Orientation of ⁹Be³²S in 60 kV/cm

Treat ⁹Be³²S as a rigid linear rotor with B = 22.97 GHz. A static field of 60 kV/cm acts on its dipole of 5.37 D (B3LYP/def2-TZVPPD). The coupling is 0.5034 GHz per D·kV/cm. In units of B, rounded, with constants dropped and nuclear spin ignored,

H = J² − 7.06 cos θ,

where θ is the angle between axis and field. The angular momentum J has projection M = 3 on the field. Bound the lowest energy E in this sector, and its ⟨cos θ⟩. All claims are about this model, not about experiment.

Bounds, including derived ones and the tabulated min U and max U, are rounded outwards (lower ones down, upper ones up). Slacks come from the printed numbers.

Put c = cos θ and write the state's θ dependence as (1 − c²)^(3/2)f(c). Then H takes f to −(1 − c²)f″ + 8cf′ + (12 − 7.06c)f. Dropping the derivatives gives E ≥ 4.94, from c = 1. The field-free state f = 1 has ⟨c⟩ = 0 and ⟨c²⟩ = 1/9, so E ≤ 12.0000.

For f = exp(∫W dc) the local energy is

U = 12 − 7.06c + 8cW − (1 − c²)(W′ + W²),

and Barta's inequalities put E between its least and greatest values on [−1, 1]. The least is concave in W, so finding a good polynomial W is a convex problem.

W = 0.85 gives U = 11.2775 − 0.26c + 0.7225c², with minimum 11.2541 at c = 0.18.

W = 0.8654 − 0.068c gives U ≈ 11.319083 − 0.019106c + 0.132293c² − 0.117694c³ + 0.004624c⁴, with minima 11.31834 at c = 0.08 and 11.31920 at c = 1.

W = 0.868168 − 0.08086c + 0.01224c² gives U ≈ 11.3271443 + 0.0012641c − 0.0018154c² − 0.0160207c³ + 0.0276413c⁴ − 0.0019795c⁵ + 0.0001498c⁶, with minima 11.326979 at c = −0.17 and 11.326979 at c = 0.47.

In the table, Ritz's upper bound uses a polynomial f of one degree more than W. Degree 25 gives E ≤ 11.32739579, which is 0.673 below the field-free state's energy. Slack is the distance from min U up to that bound, relative to 0.673. The moments are those of the dual optimum, an uncertified distribution on the lowest points of U.

degree of W | min U | slack | max U | Ritz | ⟨c⟩ | ⟨c²⟩ | time
0 | 11.254 | 11% | 12.26 | 11.360 | 0.203 | 0.041 | 40 ms
1 | 11.3183 | 1.4% | 11.60 | 11.32795 | 0.188 | 0.124 | 60 ms
2 | 11.32697 | 0.063% | 11.370 | 11.3274000 | 0.186 | 0.134 | 60 ms
3 | 11.327333 | 0.0093% | 11.339 | 11.32739581 | 0.185 | 0.135 | 100 ms
5 | 11.32739518 | 9.1×10⁻⁵% | 11.32786 | 11.32739579 | 0.185 | 0.135 | 200 ms

The state of degree 25 has ⟨c⟩ = 0.185 and ⟨c²⟩ = 0.135. Altogether 11.32739518 ≤ E ≤ 11.32739579, or about 260.2 GHz for ⁹Be³²S. Ritz's bound is at least as close as Barta's in every row. The constant W = 7.06/8 would make U flat, and the bound exact, if the cos²θ coupling were W² ≈ 0.779 in place of 0.

E is concave in the coupling x = 7.06 of cos θ, with slope −⟨cos θ⟩. Lower bounds on either side (each from its own W), with the Ritz bound at x (rounded up), therefore enclose the slope. W of degree 0 gives E ≥ 11.74 at x = 4.06 and E ≥ 10.54 at 10.06, so (11.74 − 11.33)/3 ≤ ⟨cos θ⟩ ≤ (11.33 − 10.54)/3, or 0.13 ≤ ⟨cos θ⟩ ≤ 0.27. W of degree 1 gives E ≥ 11.494 at x = 6.06 and E ≥ 11.118 at 8.06, so (11.494 − 11.328)/1 ≤ ⟨cos θ⟩ ≤ (11.328 − 11.118)/1, or 0.166 ≤ ⟨cos θ⟩ ≤ 0.210. W of degree 5 gives E ≥ 11.3292475 at x = 7.05 and E ≥ 11.3255404 at 7.07, so (11.3292475 − 11.3273958)/0.01 ≤ ⟨cos θ⟩ ≤ (11.3273958 − 11.3255404)/0.01, or 0.18517 ≤ ⟨cos θ⟩ ≤ 0.18554. The mean dipole of ⁹Be³²S along the field is between 0.9943 and 0.9964 D.

Gaps and ratios use the printed bounds unless stated. Intermediate decimals and uncertified values are each rounded from full precision. The final lower bound is the table's at degree 5.